An electron in a tetragonal nanocrystal with 22 facets

In nm, the crystal is cut out by x ≤ 3, z ≤ 5, x + y + z ≤ 8 and x + y + 2z ≤ 11, with their images under all sign changes and the exchange of x and y. Bound the lowest eigenvalue λ of the continuum −∇² with hard walls, and the confinement energy 38.1λ/m meV for an effective mass of m = 0.25 electron masses.

Bounds are rounded outwards (lower ones down, upper ones up). Gaps, percentages and energies in meV come from the printed bounds.

facet | copies | corners | area | distance from (0, 0, 0) | copies×area/distance
x = 3 | 4 | (3, −3, −2), (3, −2, −3), (3, 0, −4), (3, 2, −3), (3, 3, −2), (3, 3, 2), (3, 2, 3), (3, 0, 4), (3, −2, 3), (3, −3, 2) | 38 | 3 | 152/3
z = 5 | 2 | (0, −1, 5), (1, 0, 5), (0, 1, 5), (−1, 0, 5) | 2 | 5 | 4/5
x + y + z = 8 | 8 | (3, 3, 2), (2, 3, 3), (3, 2, 3) | √3/2 | 8√3/3 | 3/2
x + y + 2z = 11 | 8 | (0, 1, 5), (1, 0, 5), (3, 0, 4), (3, 2, 3), (2, 3, 3), (0, 3, 4) | 4√6 | 11√6/6 | 192/11

The volume is 152 + 20/3 + 32/3 + 352/3 = 860/3, and a ball of that volume has a lower level (Faber–Krahn), so λ ≥ 0.5898. A trial state that is constant on scaled copies of the surface gives λ ≤ π²Σ(area/distance)/(3×volume) ≈ π²×70.421/(3×286.67), at most 0.8082.

The section at height z or −z has the area S = 36 for 0 ≤ z ≤ 2, 28 + 8z − 2z² for 2 ≤ z ≤ 3, −14 + 40z − 8z² for 3 ≤ z ≤ 4 and 242 − 88z + 8z² for 4 ≤ z ≤ 5. By Faber–Krahn in the plane it costs at least V = (2.4048255…)²π/S, so the lowest level of −f″ + Vf is a lower bound. With each slab's least V, integrate −f″ + Vf = 0.617f downwards from f(5) = 0:

down to z | largest S | V ≥ | −f′/f
4.75 | 4.500 | 4.03 | 4.28
4.5 | 8.000 | 2.27 | 2.30
4.25 | 12.50 | 1.45 | 1.60
4 | 18.00 | 1.00 | 1.21
3.75 | 23.50 | 0.773 | 0.962
3.5 | 28.00 | 0.648 | 0.782
3.25 | 31.50 | 0.576 | 0.645
3 | 34.00 | 0.534 | 0.538
2.75 | 34.88 | 0.520 | 0.452
2.5 | 35.50 | 0.511 | 0.382
2.25 | 35.88 | 0.506 | 0.324
2 | 36.00 | 0.504 | 0.273
1.75 | 36.00 | 0.504 | 0.229
1.5 | 36.00 | 0.504 | 0.190
1.25 | 36.00 | 0.504 | 0.154
1 | 36.00 | 0.504 | 0.121
0.75 | 36.00 | 0.504 | 0.090
0.5 | 36.00 | 0.504 | 0.061
0.25 | 36.00 | 0.504 | 0.032
0 | 36.00 | 0.504 | 0.0034

With no node and f still growing at the middle, λ ≥ 0.617. Among states even under x → −x, y → −y and z → −z, Liu's Crouzeix–Raviart bound (9859 faces) puts the first two levels above 0.645 and 1.48. Given the second, Lehmann–Goerisch turns each Ritz upper bound into a lower one, here with polynomials on 70 tetrahedra:

degree | functions | lower | upper | gap/upper | time
2 | 97 | 0.6760 | 0.6856 | 1.4% | 20 ms
3 | 322 | 0.68013 | 0.68052 | 0.057% | 40 ms
4 | 758 | 0.680285 | 0.680362 | 0.011% | 0.1 s
6 | 2543 | 0.680321 | 0.680332 | 0.0016% | 0.5 s

With 0.680321 ≤ λ ≤ 0.680332, the energy is 103.680 to 103.683 meV, of which Faber–Krahn proves 87% and the slices 91%. The lowest level that is odd under x → −x lies in [1.52167, 1.52197], by the same method, so it is 128.21 to 128.27 meV higher. The lowest level that is odd under z → −z lies in [1.06844, 1.06875], by the same method, so it is 59.147 to 59.197 meV higher.